Building the Kantorovich potential of four electrons on 8 sites of a triangular lattice

A finite lattice model has four electrons, at most one per site. Along two unit vectors at 60°, the sites are A (1,0), B (2,0), C (3,0), D (1,1), E (2,1), F (3,1), G (0,2), H (1,2):

  A B C
   D E F
  G H

The gate-screened pair energy 100(1/r − 1/√(r² + 9)) is rounded to w = 68, 29, 22, 13 at squared distances r² = 1, 3, 4, 7. The mean occupations are ρ = A 0.3, B 0.7, C 0.3, D 0.9, E 0.9, F 0.2, G 0.2, H 0.5. A plan is a mixture of configurations (lists of occupied sites) with these means, and V is the least mean repulsion of any plan. No quantum state with these occupations has less.

The pair energies are
   B  C  D  E  F  G  H
A 68 22 68 29 13 29 22
B    68 68 68 29 22 29
C       29 68 68 13 22
D          68 22 68 68
E             68 29 68
F                13 29
G                   68

Given any potential u on the sites, call a configuration's repulsion minus its sum of u its net energy. If c is the lowest of the 70 net energies, averaging gives V ≥ c + Σ u_i ρ_i. Start from the potential of ρ less the one unit of charge nearest the site (its own first), rounded: u = A 113, B 168, C 121, D 183, E 185, F 88, G 98, H 141. The lowest is BDFH, with c = 245 − 168 − 183 − 88 − 141 = −335, so V ≥ −335 + 626.7 = 291.7.

If every lowest configuration has at most k electrons in a set S, but ρ(S) > k, raising u on S by δ gains δ(ρ(S) − k), until a fuller configuration ties. Each step scans many sets for an S with a large gain. It lists the configurations that are lowest, then one that ties with them soonest and its present net energy.
1. S = DE has ρ = 1.8 but gets 1 from BDFH. ACDE has 2 there, at 284 − 113 − 121 − 183 − 185 = −318, so δ = 17. Now u = (113, 168, 121, 200, 202, 88, 98, 141), c = −352, V ≥ 305.3.
2. S = BE has ρ = 1.6 but gets 1 from ACDE, BDFH. BDEG has 2 there, at 323 − 168 − 200 − 202 − 98 = −345, so δ = 7. Now u = (113, 175, 121, 200, 209, 88, 98, 141), c = −359, V ≥ 309.5.
3. S = EH has ρ = 1.4 but gets 1 from ACDE, BDEG, BDFH. BDEH has 2 there, at 369 − 175 − 200 − 209 − 141 = −356, so δ = 3. Now u = (113, 175, 121, 200, 212, 88, 98, 144), c = −362, V ≥ 310.7.
4. S = EF has ρ = 1.1 but gets 1 from ACDE, BDEG, BDEH, BDFH. BDEF has 2 there, at 323 − 175 − 200 − 212 − 88 = −352, so δ = 10. Now u = (113, 175, 121, 200, 222, 98, 98, 144), c = −372, V ≥ 311.7.
5. S = CEFGH has ρ = 2.1 but gets 2 from ACDE, BDEF, BDEG, BDEH, BDFH. ACEH has 3 there, at 231 − 113 − 121 − 222 − 144 = −369, so δ = 3. Now u = (113, 175, 124, 200, 225, 101, 101, 147), c = −378, V ≥ 312.

The lowest configurations can now be mixed into ρ, and such a plan attains the bound:
probability | configuration | repulsion | sum of u
0.3 | BDEH | 68 + 68 + 29 + 68 + 68 + 68 = 369 | 747
0.2 | ACDE | 22 + 68 + 29 + 29 + 68 + 68 = 284 | 662
0.2 | BDEG | 68 + 68 + 22 + 68 + 68 + 29 = 323 | 701
0.1 | ACEH | 22 + 29 + 22 + 68 + 22 + 68 = 231 | 609
0.1 | BDEF | 68 + 68 + 29 + 68 + 22 + 68 = 323 | 701
0.1 | BDFH | 68 + 29 + 29 + 22 + 68 + 29 = 245 | 623
Hence V = 0.3·369 + 0.2·284 + 0.2·323 + 0.1·231 + 0.1·323 + 0.1·245 = 312, which is 48.03 below the mean field, Σ_{i<j} w_ij ρ_i ρ_j = 360.03. Relative to that 48.03, the gap was 42% initially, 14% after step 1, 2.7% after step 3 and 0.62% after step 4.

Since c doesn't depend on ρ, the same u is a tangent bound for every other density:
charge moved | tangent bound | exact | an optimal plan
0.1 from G to H | 312 + 0.1·46 = 316.6 | 316.6 | 0.4 BDEH + 0.2 ACDE + 0.1 ACEH + 0.1 BDEF + 0.1 BDEG + 0.1 BDFH
0.3 from A to G | 312 − 0.3·12 = 308.4 | 309.8 | 0.4 BDEH + 0.3 CDEG + 0.1 BDEG + 0.1 BDFH + 0.1 BEFG
0.3 from D to F | 312 − 0.3·99 = 282.3 | 282.8 | 0.3 ACEH + 0.3 BDEF + 0.1 BDEG + 0.1 BDEH + 0.1 BDFH + 0.1 BEFG
0.4 from B to G | 312 − 0.4·74 = 282.4 | 291.4 | 0.3 ADEH + 0.3 CDEG + 0.1 BDEG + 0.1 BDFH + 0.1 BEGH + 0.1 DEFG